Eight quantum particles joined as a tree with three leaves: bounds from springs

Eight distinguishable particles of mass 1 move in the two-dimensional continuum at zero total momentum. They are bonded along 12, 13, 26, 34, 35, 67, 78, and H = Σpᵢ²/2mᵢ + Σ_bonds v(r), with ħ = 1. Bound the ground-state energy E for v = −1/r and v = r³.

Bounds are rounded outwards (lower ones down, upper ones up), and the constants in their formulas in the safe direction. Percentages come from the printed numbers.

If the kinetic energy is at least Σap², with each p conjugate to its bond, then E is at least the sum of the lowest levels e(a) of ap² + v. The naive split divides each particle's 1/2m equally among its bonds. Any springs kr²/2 on the bonds give a split that wastes nothing: if their ground state has ⟨r²⟩ = D on a bond, then a = kD²/2 and p = Σₗ⟨rₗ·r⟩pₗ/⟨r²⟩ (optimized Hall–Post). In the tables D, a and e are rounded down in turn, and sums count each bond of a row. For k = 1 the normal modes' z = ω² solve (z − 1)(z⁶ − 13z⁵ + 64z⁴ − 148z³ + 161z² − 71z + 8) = 0, and are 0.167, 0.728, 1, 1.64, 2.67, 3.56, 4.23, so Σω = ΣD ≈ 9.120.
bonds | naive a | D | a
12 | 1/4 + 1/4 = 1/2 | 1.278123 | 0.816799
13 | 1/4 + 1/6 = 5/12 | 1.250548 | 0.781935
26 | 1/4 + 1/4 = 1/2 | 1.282878 | 0.822887
34, 35 | 1/6 + 1/2 = 2/3 | 1.328400 | 0.882323
67 | 1/4 + 1/4 = 1/2 | 1.293827 | 0.836994
78 | 1/4 + 1/2 = 3/4 | 1.358217 | 0.922376

For v = −1/r, scaling gives e(a) = −1/a. The best springs obey k ∝ 1/D^(3/2), solved by iteration (0.08 s) and rounded.
bond | naive e | e at k = 1 | tuned k | D | a | e
12 | −2.0000 | −1.2243 | 0.94 | 1.3183 | 0.8168 | −1.2243
13 | −2.4000 | −1.2789 | 1 | 1.2645 | 0.7994 | −1.2510
26 | −2.0000 | −1.2153 | 0.91 | 1.3461 | 0.8244 | −1.2131
34 (×2) | −1.5000 | −1.1334 | 0.77 | 1.5065 | 0.8737 | −1.1446
67 | −2.0000 | −1.1948 | 0.86 | 1.3997 | 0.8424 | −1.1871
78 | −1.3334 | −1.0842 | 0.68 | 1.6371 | 0.9112 | −1.0975
Summing over bonds gives E ≥ −12.7334 (naive), −8.2643 (k = 1) and −8.2622 (tuned k). Parabolas α + 0.244 kr²/2 that touch v lie above it, so envelope theory gives Σα + Σω ≤ −6.1976 + 8.3660 × √0.244, and E ≤ −2.0651. A Gaussian with variances sD has ⟨H⟩ ≤ 2.0915/s − 7.3673/√s, so E ≤ −6.4878 at s = 0.322. Write it as exp(−ρ²/4s). Any function of this hyperradius ρ sees at most −0.59758∇² − 26.057/ρ in 14 dimensions, the operator that reproduces those terms, so E ≤ −6.7230. On a tree, a product of two-body ground states has no cross terms, so E ≤ 7 e(1) ≤ −7.0000.
Thus −8.2622 ≤ E ≤ −7.0000. Relative to the best upper bound, the three splits fall short by 82%, 18% and 18%, and the envelope misses by 70%. Tuning the springs closes under 1% of the gap left at k = 1.

For v = r³, scaling gives e(a) ≥ 2.18746 a^(3/5). The best springs obey k ∝ √D, solved by iteration (0.07 s) and rounded.
bond | naive e | e at k = 1 | tuned k | D | a | e
12 | 1.443 | 1.93735 | 0.98 | 1.291451 | 0.817244 | 1.93798
13 | 1.293 | 1.88730 | 0.97 | 1.268380 | 0.780262 | 1.88488
26 | 1.443 | 1.94600 | 0.98 | 1.295890 | 0.822872 | 1.94598
34 (×2) | 1.715 | 2.02916 | 0.99 | 1.335555 | 0.882935 | 2.03000
67 | 1.443 | 1.96595 | 0.98 | 1.306379 | 0.836246 | 1.96490
78 | 1.840 | 2.08393 | 1 | 1.358866 | 0.923258 | 2.08513
Summing over bonds gives E ≥ 10.892 (naive), 13.87885 (k = 1) and 13.87887 (tuned k). Parabolas α + 2.72 kr²/2 that touch v lie below it, so envelope theory gives Σα + Σω ≥ −2.489 + 9.049 × √2.72, and E ≥ 12.434. A Gaussian with variances sD has ⟨H⟩ ≤ 2.2624/s + 39.613 s^(3/2), so E ≤ 13.937 at s = 0.271. Functions of its hyperradius see at most −0.64640∇² + 0.71851 ρ³ in 14 dimensions, so E ≤ 13.923. On a tree, a product of two-body ground states has no cross terms, so E ≤ 7 e(1) ≤ 15.313, as e(1) ≤ 2.18747.
Thus 13.87887 ≤ E ≤ 13.923. Relative to the best upper bound, the three splits fall short by 22%, 0.32% and 0.32%, and the envelope misses by 11%. Tuning the springs closes under 1% of the gap left at k = 1.